Local energies for Rydberg atoms with blockade on a graph of eight sites and ten bonds

The bonds ⟨ij⟩ are 1–2, 2–3, 2–4, 2–5, 3–4, 3–5, 3–6, 4–5, 4–7, 5–8. Each atom is 0 or 1 (excited, at energy δ), and bonded atoms are never both excited. Each allowed flip has amplitude −g. Enclose the lowest eigenvalue E₀ for
  (a) g = 1 on sites 1, 6, 7, 8 and 2 elsewhere; δ = 2
  (b) g = 2; δ = 1
  (c) g = 3 on sites 1, 6, 7, 8 and 2 elsewhere; δ = −1 on sites 1, 6, 7, 8 and 1 elsewhere

Bounds are rounded outwards (lower ones down, upper ones up). Percentages come from the rounded numbers as printed.

(a) No off-diagonal element is positive, so by Perron–Frobenius some ground state is nonnegative and has every symmetry. Up to the site permutations (1 6 7 8)(2 3 4 5) and (1 6)(2 3), the amplitudes (with their weights) are ψ₁ on 00000000 (1), ψ₂ on 10000000 (4), ψ₃ on 01000000 (4), ψ₄ on 10100000 (12), ψ₅ on 10000100 (6), ψ₆ on 10100010 (12), ψ₇ on 10000110 (4), ψ₈ on 10100011 (4), ψ₉ on 10000111 (1). The weight w counts the configurations that share an amplitude. H is symmetric for the squared norm Σ wψ², and ⟨H⟩ = Σ wψ(Hψ)/Σ wψ². On the amplitudes, H acts as
  (Hψ)₁ = −4ψ₂ − 8ψ₃
  (Hψ)₂ = −ψ₁ + 2ψ₂ − 6ψ₄ − 3ψ₅
  (Hψ)₃ = −2ψ₁ + 2ψ₃ − 3ψ₄
  (Hψ)₄ = −2ψ₂ − ψ₃ + 4ψ₄ − 2ψ₆
  (Hψ)₅ = −2ψ₂ + 4ψ₅ − 4ψ₆ − 2ψ₇
  (Hψ)₆ = −2ψ₄ − 2ψ₅ + 6ψ₆ − ψ₈
  (Hψ)₇ = −3ψ₅ + 6ψ₇ − 2ψ₈ − ψ₉
  (Hψ)₈ = −3ψ₆ − 2ψ₇ + 8ψ₈
  (Hψ)₉ = −4ψ₇ + 8ψ₉
The row sums are −12, −8, −3, −1, −4, 1, 0, 3, 4, so E₀ ≥ −12 (Gershgorin).

For any positive ψ, the lowest level is a weighted average of the entry-by-entry ratios Hψ/ψ, as the overlap of ψ with that nonnegative ground state shows. So the least ratio is a lower bound (Barta), while ⟨H⟩ is an upper bound. ψ = (4, 2, 2, 1, 1, 1, 1, 1, 1) gives Hψ = (−24, −9, −7, −4, −6, 1, 0, 3, 4), with ratios −6, −4.5, −3.5, −4, −6, 1, 0, 3, 4. The least gives E₀ ≥ −6, and ⟨H⟩ = (−96 − 72 − 56 − 48 − 36 + 12 + 12 + 4)/(16 + 16 + 16 + 12 + 6 + 12 + 4 + 4 + 1) = −280/87 ≤ −3.2183.

ψ = (13, 5, 5, 2, 2, 1, 1, 1, 1) gives Hψ = (−60, −21, −22, −9, −8, −3, −3, 3, 4), with ratios of about −4.62, −4.2, −4.4, −4.5, −4, −3, −3, 3, 4. The least gives E₀ ≥ −60/13 ≥ −4.6154, and ⟨H⟩ = (−780 − 420 − 440 − 216 − 96 − 36 − 12 + 12 + 4)/(169 + 100 + 100 + 48 + 24 + 12 + 4 + 4 + 1) = −992/231 ≤ −4.2943.

Hence −4.6154 ≤ E₀ ≤ −4.2943, a gap of 7.5% of the trial energy's depth below the best unsymmetrized configuration (at 0). Numerically (uncertified) E₀ ≈ −4.3855, so the lower bound has 72% of the slack.

(b) Now
  (Hψ)₁ = −8ψ₂ − 8ψ₃
  (Hψ)₂ = −2ψ₁ + ψ₂ − 6ψ₄ − 6ψ₅
  (Hψ)₃ = −2ψ₁ + ψ₃ − 6ψ₄
  (Hψ)₄ = −2ψ₂ − 2ψ₃ + 2ψ₄ − 4ψ₆
  (Hψ)₅ = −4ψ₂ + 2ψ₅ − 4ψ₆ − 4ψ₇
  (Hψ)₆ = −4ψ₄ − 2ψ₅ + 3ψ₆ − 2ψ₈
  (Hψ)₇ = −6ψ₅ + 3ψ₇ − 2ψ₈ − 2ψ₉
  (Hψ)₈ = −6ψ₆ − 2ψ₇ + 4ψ₈
  (Hψ)₉ = −8ψ₇ + 4ψ₉
The row sums are −16, −13, −7, −6, −10, −5, −7, −4, −4, so E₀ ≥ −16.

ψ = (5, 4, 2, 2, 3, 2, 2, 2, 2) gives Hψ = (−48, −36, −20, −16, −26, −12, −20, −8, −8), with ratios of about −9.6, −9, −10, −8, −8.67, −6, −10, −4, −4. The least gives E₀ ≥ −10, and ⟨H⟩ = (−240 − 576 − 160 − 384 − 468 − 288 − 160 − 64 − 16)/(25 + 64 + 16 + 48 + 54 + 48 + 16 + 16 + 4) = −2356/291 ≤ −8.0962.

ψ = (20, 14, 8, 6, 10, 5, 7, 4, 5) gives Hψ = (−176, −122, −68, −52, −84, −37, −57, −28, −36), with ratios of about −8.8, −8.71, −8.5, −8.67, −8.4, −7.4, −8.14, −7, −7.2. The least gives E₀ ≥ −44/5 = −8.8, and ⟨H⟩ = (−3520 − 6832 − 2176 − 3744 − 5040 − 2220 − 1596 − 448 − 180)/(400 + 784 + 256 + 432 + 600 + 300 + 196 + 64 + 25) ≤ −8.4252.

Hence −8.8 ≤ E₀ ≤ −8.4252, a gap of 4.4% of the trial energy's depth below the best unsymmetrized configuration (at 0). Numerically E₀ ≈ −8.4573, so the lower bound has 91% of the slack.

(c) Now
  (Hψ)₁ = −12ψ₂ − 8ψ₃
  (Hψ)₂ = −3ψ₁ − ψ₂ − 6ψ₄ − 9ψ₅
  (Hψ)₃ = −2ψ₁ + ψ₃ − 9ψ₄
  (Hψ)₄ = −2ψ₂ − 3ψ₃ − 6ψ₆
  (Hψ)₅ = −6ψ₂ − 2ψ₅ − 4ψ₆ − 6ψ₇
  (Hψ)₆ = −6ψ₄ − 2ψ₅ − ψ₆ − 3ψ₈
  (Hψ)₇ = −9ψ₅ − 3ψ₇ − 2ψ₈ − 3ψ₉
  (Hψ)₈ = −9ψ₆ − 2ψ₇ − 2ψ₈
  (Hψ)₉ = −12ψ₇ − 4ψ₉
The row sums are −20, −19, −10, −11, −18, −12, −17, −13, −16, so E₀ ≥ −20.

ψ = (2, 2, 1, 1, 2, 1, 2, 1, 2) gives Hψ = (−32, −32, −12, −13, −32, −14, −32, −15, −32), with ratios −16, −16, −12, −13, −16, −14, −16, −15, −16. The least gives E₀ ≥ −16, and ⟨H⟩ = (−64 − 256 − 48 − 156 − 384 − 168 − 256 − 60 − 64)/(4 + 16 + 4 + 12 + 24 + 12 + 16 + 4 + 4) = −91/6 ≤ −15.1666.

ψ = (17, 17, 6, 6, 18, 7, 19, 8, 20) gives Hψ = (−252, −266, −82, −94, −280, −103, −295, −117, −308), with ratios of about −14.82, −15.65, −13.67, −15.67, −15.56, −14.71, −15.53, −14.625, −15.4. The least gives E₀ ≥ −47/3 ≥ −15.6667, and ⟨H⟩ = (−4284 − 18088 − 1968 − 6768 − 30240 − 8652 − 22420 − 3744 − 6160)/(289 + 1156 + 144 + 432 + 1944 + 588 + 1444 + 256 + 400) ≤ −15.3801.

Hence −15.6667 ≤ E₀ ≤ −15.3801, a gap of 2.5% of the trial energy's depth below the best unsymmetrized configuration (at −4). Numerically E₀ ≈ −15.3959, so the lower bound has 94% of the slack.